Weighted Anderson clusters for the spin-(1, ½, 1) Heisenberg bond-alternating diamond chain

Each cell n ∈ ℤ has spins aₙ, bₙ and cₙ of lengths 1, ½ and 1 (ħ = 1), and

H = Σₙ [aₙ·bₙ + aₙ·cₙ + 0.25 (bₙ·aₙ₊₁ + cₙ·aₙ₊₁) − 0.5 bₙ·cₙ].

Bound the ground-state energy per cell, e, by sharing each coupling among its copies in a finite cluster, equally and then optimally.

Gaps and percentage ranges come from the printed, rounded bounds, and the ranges are rounded outwards (lower ends down, upper ends up).

If the translates of K add up to H, then e is at least K's lowest level. All bounds are verified and rounded outwards. On the consecutive sites a₁, b₁, c₁, a₂ (written a₁…a₂), equal shares give

K = a₁·b₁ + a₁·c₁ + (1/4) (b₁·a₂ + c₁·a₂) − (1/2) b₁·c₁.

For total spin ½, with a₁ + b₁ and a₁ + b₁ + c₁ of lengths (½, ½), (3/2, ½), (½, 3/2) or (3/2, 3/2), the matrix is [[−103/36, −11√2/18, √2/9, √10/36], [−11√2/18, −13/18, −1/36, √5/18], [√2/9, −1/36, −43/72, −5√5/9], [√10/36, √5/18, −5√5/9, −23/72]]. The sectors of K begin at −(39 + √145)/16 ≈ −3.1901 for total spin ½ (4 multiplets), −2.616 for 3/2 (5), −1 for 5/2 (3) and 1.625 for 7/2 (1). So e ≥ −3.191.

On c₁…a₃, equal shares give

K = a₂·b₂ + a₂·c₂ + (1/4) b₂·a₃ + (1/8) (c₁·a₂ + c₂·a₃) − (1/2) b₂·c₂.

The sectors of K begin at −3.106 for total spin ½ (9 multiplets), −3.040 for 3/2 (12), −2.679 for 5/2 (9), −1.028 for 7/2 (4) and 1.625 for 9/2 (1). So e ≥ −3.106.

The lowest multiplet has ⟨c₁·a₂⟩ = −0.65 and ⟨c₂·a₃⟩ = −1.23. To first order, moving part of a positive coupling to a copy with a higher mean raises the level. Optimizing and rounding gives

K = a₂·b₂ + a₂·c₂ + 0.25 b₂·a₃ + 0.35 c₁·a₂ − 0.1 c₂·a₃ − 0.5 b₂·c₂.

The sectors of K begin at −3.0193 for total spin ½, −3.008 for 3/2, −2.959 for 5/2, −1.140 for 7/2 and 1.625 for 9/2. So e ≥ −3.020.

Matrix-product states of bond dimension χ give e ≤ −2.718 (χ = 2), −2.904 (χ = 4) and −2.917 (χ = 8 to 48). For 9 of the 17 clusters tried, picked by their results, the table has the lower bound with equal shares, that level's total spin, and the bound with optimized shares. A gap is the distance to −2.917 as a fraction of |e| ≈ 2.917.

cluster | spins | states | equal shares | total spin | gap | optimized | gap | time
a₁…a₂ | 4 | 54 | −3.191 | ½ | 9.4% | −3.191 | 9.4% | 0.02 s
b₁…c₂ | 5 | 108 | −2.970 | 2 | 1.8% | −2.970 | 1.8% | 0.02 s
a₁…c₂ | 6 | 324 | −2.976 | 1 | 2.0% | −2.954 | 1.3% | 0.05 s
b₁…a₃ | 6 | 324 | −3.053 | 1 | 4.7% | −2.970 | 1.8% | 0.06 s
c₁…b₃ | 6 | 324 | −3.196 | 1 | 9.6% | −3.017 | 3.4% | 0.03 s
c₁…c₃ | 7 | 972 | −2.950 | 2 | 1.1% | −2.945 | 0.96% | 0.08 s
b₁…c₃ | 8 | 1944 | −2.946 | 5/2 | 0.99% | −2.941 | 0.82% | 0.2 s
a₁…c₃ | 9 | 5832 | −2.950 | 3/2 | 1.1% | −2.933 | 0.55% | 0.6 s
c₁…c₄ | 10 | 17496 | −2.938 | 5/2 | 0.72% | −2.931 | 0.48% | 3 s

So −2.931 ≤ e ≤ −2.917. The lower bound comes from the row c₁…c₄, whose shares are listed below. The cluster c₁…b₃, which cuts a₁·c₁, b₁·a₂, b₁·c₁ on the left and a₃·c₃, b₃·a₄, b₃·c₃ on the right, leaves an optimized gap of 0.100, which is 2.7 times the 0.037 of a₁…c₂, which cuts b₀·a₁, c₀·a₁ on the left and b₂·a₃, c₂·a₃ on the right. On b₁…c₃ optimizing gains 0.005. With the rest kept equal, reweighting aₙ·bₙ and aₙ·cₙ alone recovers 43% of the unrounded gain; bₙ·aₙ₊₁ and cₙ·aₙ₊₁ alone, 89%; bₙ·cₙ alone, under 0.1% (separate gains need not add up).

On c₁…c₄, the rounded shares below, listed from left to right, prove e ≥ −2.931. At the optimum, some state of the lowest level gives all copies of a term one mean. The means are uncertified.

term | copies' means at equal shares | new shares | common mean at the optimum | trial state
aₙ·bₙ | −0.79, −0.79, −0.81 | 0.134, 0.469, 0.397 | −0.801 | −0.804
aₙ·cₙ | −1.62, −1.60, −1.61 | 0.134, 0.468, 0.398 | −1.606 | −1.608
bₙ·aₙ₊₁ | −0.39, −0.38 | 0.12, 0.13 | −0.369 | −0.341
cₙ·aₙ₊₁ | −0.82, −0.72, −0.69 | 0.02, 0.104, 0.126 | −0.727 | −0.682
bₙ·cₙ | 0.50, 0.50, 0.50 | −1.28, 0.453, 0.327 | 0.500 | 0.500

The classical energy is −2.125, so fluctuations deepen it by 37.2 to 38.0%. Linear spin-wave theory gives −2.8257, above [−2.931, −2.917].

With coupling J on bₙ·cₙ, the cluster c₁…a₃ has these rounded best shares. The upper bounds use χ ≤ 16.

J | equal-share bound | shares of cₙ·aₙ₊₁ | e ≥ | e ≤
−0.25 | −2.982 | 0.35, −0.1 | −2.898 | −2.792
−0.75 | −3.231 | 0.35, −0.1 | −3.142 | −3.042
−1 | −3.356 | 0.35, −0.1 | −3.266 | −3.167
−1.5 | −3.606 | 0.35, −0.1 | −3.513 | −3.417